The ground-state spin of spins 1 on a pentagonal prism

All 10 sites have spin s = 1. H = Σ J Sᵢ·Sⱼ over 15 bonds:
J = 2 on 1–6, 2–7, 3–8, 4–9, 5–10
J = 1 on 1–2, 1–5, 2–3, 3–4, 4–5, 6–7, 6–10, 7–8, 8–9, 9–10
Without diagonalizing, which total spin from 0 to 10 has the least energy E(S)? M is the total Sᶻ.

Bounds are rounded outwards (lower ones down, upper ones up). Differences and the percentage come from the printed bounds.

Lieb–Mattis fails on the loop 1–2–3–4–5–1, with its 5 antiferromagnetic bonds. A best collinear state turns 2, 4, 5, 6, 8 down and frustrates 4–5, 9–10, for an energy −20 + 2×2 = −16 and |M| = 0.

S(A) sums the spins on the sites A, and a ⊗ b → c gives the sizes of two spins and of their sum. In a coupled state Sᵢ acts as gᵢS(A) (projection theorem), with g = 1 at first. Joining A to B adds the energy K times the product S(A)·S(B), where K = Σ J gᵢgⱼ over the bonds between them:
  Align S(1,7) to 2: g = 1/2.
  Align S(2,6) to 2: g = 1/2.
  Align S(4,8) to 2: g = 1/2.
  Align S(5,9) to 2: g = 1/2.
  S(1,7) with S(2,6), 2 ⊗ 2 → 0: product (0 − 6 − 6)/2 = −6, K = 2×1×(1/2)×(1/2) + 2×2×(1/2)×(1/2) = 1.5, energy −9.
  S₃ with S(4,8), 1 ⊗ 2 → 1: product (2 − 2 − 6)/2 = −3, K = 1×(1/2) + 2×(1/2) = 1.5, energy −4.5; g scales by (2 − 3)/2 = −1/2 and 3/2.
  S(3,4,8) with S(5,9), 1 ⊗ 2 → 1: product (2 − 2 − 6)/2 = −3, K = 2×1×(1/2)×(3/4) + 2×(1/2)×(3/4) = 1.5, energy −4.5; g scales by (2 − 3)/2 = −1/2 and 3/2.
  S(3,4,5,8,9) with S₁₀, 1 ⊗ 1 → 0: product (0 − 2 − 2)/2 = −2, K = 2×(3/4) + 1×(3/4) = 2.25, energy −4.5.
So min E ≤ −9 − 3×4.5 = −22.5, with S = 0. A matrix-product state certifies E(0) ≤ −25.53. Any sector with a lower bound above that is out.

Split H − 4M into solvable pieces, whose minima add up to a lower bound. M′ is a piece's own M:
  S(1,7)·S(2,6) − 2M′ is least at 2 ⊗ 2 → 1: −5 − 2×1 = −7; likewise S(1,10)·S(5,6), S(2,8)·S(3,7), S(3,9)·S(4,8) and S(4,10)·S(5,9)
Bonds in several pieces get their full J: 2×1 = 2 on 1–6 (and bonds equivalent by symmetry). The pieces' fields total 2×2 = 4 on every site. The sum is −5×7 = −35, so at M = S, E(S) ≥ −35 + 4S. That reaches −25.53 at S ≈ 2.37, and excludes S ≥ 3.

A moment bound minimizes ⟨H⟩ requiring only ⟨O†O⟩ ≥ 0 for spin polynomials O of a given degree (at degree 3, scalars and vectors on connected sites), and that S² acts as S(S+1) in the moments used. Optimality adds two facts about a sector's lowest state: ⟨[H, Sᵢ·Sⱼ×Sₖ]⟩ = 0, and ⟨[O, [H, O]]⟩ ≥ 0 for O = Σ c Sᵢ·Sⱼ. Certified bounds on E(S) (costs are for S = 0), with a dash where one wasn't run:
S | multiplets | degree 1 (5 moments, <0.1 s) ≥ | degree 2 (76, <0.1 s) ≥ | + optimality (76, <0.1 s) ≥ | + degree 3 (361, 0.4 s) ≥ | trial ≤
0 | 603 | −36.181 | −25.908 | −25.819 | −25.561 | −25.530
1 | 1585 | −35.419 | −25.058 | −24.928 | −24.673 | −24.129
2 | 2025 | −33.895 | −23.368 | – | – | –
The spins not listed are already excluded.

Degree 1 removes none; degree 2 removes S = 1 and 2. E(0) is enclosed to 0.031 (0.12% of 25.53). So the ground state has S = 0, as the collinear state suggests. The lowest level of another spin lies between −24.673 + 25.53 = 0.857 and −24.129 + 25.561 = 1.432 higher.

Uncertified, symmetrized ⟨Sᵢ·Sⱼ⟩ at S = 0 in the last relaxation (trial state in brackets), for one bond of each symmetry class: −0.89 (−0.89) on 1–2, −1.66 (−1.67) on 1–6.